Temple's bound for HeH₄⁵⁺ as a piece of the diamond lattice

Nuclei 1–5, of charges 1, 2, 1, 1, 1, are fixed at (0,0,2), (0,2,0), (1,1,1), (2,2,2) and (3,3,1), in units of 1.5/√3. An electron in ℝ³, at distances r₁, …, r₅ from them, has H = −½Δ − 1/r₁ − 2/r₂ − 1/r₃ − 1/r₄ − 1/r₅ in atomic units. We enclose its ground energy E from a trial function's mean ⟨H⟩ and variance σ².

Bounds are rounded outwards (lower ones down, upper ones up), and gaps come from the printed numbers. Each basis's ⟨H⟩ and Eckart's numerator are rounded up, and ρ and Eckart's denominator down.

The point group is C₁, and no two sites are equivalent. The distances, which the sums use unrounded, are
site | to 1 | to 2 | to 3 | to 4 | to 5 | others' charge/distance, summed | ⟨H⟩ in its 1s orbital
1 | 0 | 2.45 | 1.5 | 2.45 | 3.77 | 2.16 | −2.54
2 | 2.45 | 0 | 1.5 | 2.45 | 2.87 | 1.83 | −3.82
3 | 1.5 | 1.5 | 0 | 1.5 | 2.45 | 3.07 | −3.23
4 | 2.45 | 2.45 | 1.5 | 0 | 1.5 | 2.56 | −2.86
5 | 3.77 | 2.87 | 2.45 | 1.5 | 0 | 2.04 | −2.43

If ρ is at most the next level, then ⟨(H−E)(H−ρ)⟩ ≥ 0, so E ≥ ⟨H⟩ − σ²/(ρ − ⟨H⟩) once ⟨H⟩ < ρ. Birman–Schwinger with N Sturmian shells on each of the 5 sites and a bounded tail certifies these floors under the first three levels:
N | lowest | second | third | time
2 | −5.59 | −3.97 | −3.72 | 30 ms
4 | −4.27 | −3.31 | −2.79 | 50 ms
6 | −4.06 | −3.21 | −2.72 | 0.2 s
8 | −4.01 | −3.18 | −2.71 | 1.3 s
9 | −3.991 | −3.165 | −2.698 | 2.6 s
So take ρ = −3.17.

As a first trial function u, add up
2e^(−0.4r₂²) + 10e^(−3r₂²);
2e^(−0.4r₃²) + 2e^(−3r₃²);
e^(−3r₄²).
With T = −½Δ and V = T − H, normalized u has ⟨T⟩ = 1.383, ⟨V⟩ = 5.173, ‖Tu‖² = 7.11, 2⟨Tu,Vu⟩ = 24.27 and ⟨V²⟩ = 35.48. So ⟨H⟩ is in [−3.791, −3.790] and σ² = ‖Hu‖² − ⟨H⟩² ≈ 7.11 − 24.27 + 35.48 − 14.37, from unrounded integrals, is at most 3.95, which gives E ≥ −3.791 − 3.95/0.62 ≥ −10.2.

Now give each site Gaussians with exponents 0.08×2.5ʲ, j = 0–31 for s, 1–10 for p, 1–6 for d and 2–4 for f; the interval integrals take 9.1 s. Temple uses the Ritz vector, and Lehmann's bound is Temple's maximized over the basis, which grows in j or in angular momentum, whichever gives the smaller σ². The split is the percentage of σ² within 0.06 of a site, from 0.06 to 0.6, and beyond 0.6 (uncertified).
basis | size | ⟨H⟩ | σ² ≤ | split | Temple | Lehmann | its gap/(−E)
s, j≤3 | 20 | −3.759 | 3.02 | 35/54/11 | −8.89 | −6.53 | 70%
s, j≤6 | 35 | −3.920 | 2.65 | 82/15/3 | −7.46 | −5.27 | 34%
s, j≤10 | 55 | −3.926 | 0.627 | 82/6/12 | −4.76 | −4.45 | 13%
s, j≤15 | 80 | −3.926 | 0.163 | 34/20/46 | −4.15 | −4.13 | 5.2%
sp, j≤15 | 230 | −3.9594 | 0.0584 | 90/2/8 | −4.034 | −4.010 | 1.3%
sp, j≤20 | 255 | −3.9594 | 0.0115 | 48/12/40 | −3.974 | −3.973 | 0.34%
spd, j≤20 | 405 | −3.96020 | 0.00583 | 91/2/7 | −3.9676 | −3.9670 | 0.17%
spd, j≤25 | 430 | −3.96020 | 0.00105 | 53/10/37 | −3.9616 | −3.9615 | 0.033%
spd, j≤31 | 460 | −3.960209 | 0.000532 | 8/19/73 | −3.96089 | −3.96081 | 0.015%
spdf, j≤31 | 565 | −3.960245 | 9.91×10⁻⁵ | 39/18/43 | −3.96038 | −3.96036 | 0.0029%
In the last row Temple's bound is 9.91×10⁻⁵/0.790 ≈ 0.00013 under ⟨H⟩, and beats the Sturmian floor −3.991.

Raising the top exponent from 7.3×10⁶ to 7.1×10⁸ divides σ² by 5.6 and lifts Temple's bound by 0.0060, while the unrounded ⟨H⟩ moves by less than 10⁻⁹. A missing cusp costs variance in proportion to (charge × ψ)² at the site. The best ψ has |ψ| = 0.078 at {1}, |ψ| = 1.4 at {2}, |ψ| = 0.38 at {3}, |ψ| = 0.12 at {4} and |ψ| = 0.034 at {5}, which, counting every site, predicts shares of <1%, 98%, 2%, <1% and <1%; within 0.06 of the sites, the row spd, j≤20 has <1%, 98%, 2%, <1% and <1%. In the row s, j≤6, Lehmann's vector cuts Temple's error, measured from −3.960245, 2.7-fold although only 53% of it is the wanted state; 44% is the last row's second Ritz state, at −3.15.

Leaving out some of the 565 functions moves the two unrounded bounds as follows:
left out | ⟨H⟩ rises by | Lehmann falls by
j>10 | 2.5×10⁻⁵ | 0.21
exponents up to 0.2 | 1.9×10⁻⁵ | 9.9×10⁻⁵
p | 0.0025 | 0.025
d | 0.00038 | 0.0041
f | 3.6×10⁻⁵ | 0.00045
those on {1} | 0.00035 | 0.0020
those on {2} | 0.22 | 0.12
those on {3} | 0.0090 | 0.017
those on {4} | 0.00073 | 0.0014
those on {5} | 7.9×10⁻⁵ | 0.00050

The second level's floor from N = 2, −3.97, is under E itself and can't serve as ρ. With ρ = −3.31 from N = 4, Temple's last gap would be 0.00015 in place of 0.00013. Lehmann's method with two levels under ρ = −2.7 gives E ≥ −3.96032. Its floor for the second level, with the second Ritz value, puts that level in [−3.14611, −3.14599], which is [0.81413, 0.81433] above E. By Eckart's inequality, at most (⟨H⟩ − E)/(ρ − E) ≤ 7.5×10⁻⁵/0.790 ≤ 9.5×10⁻⁵ of the last Ritz vector's squared norm lies outside the true state. Altogether −3.96032 ≤ E ≤ −3.960245.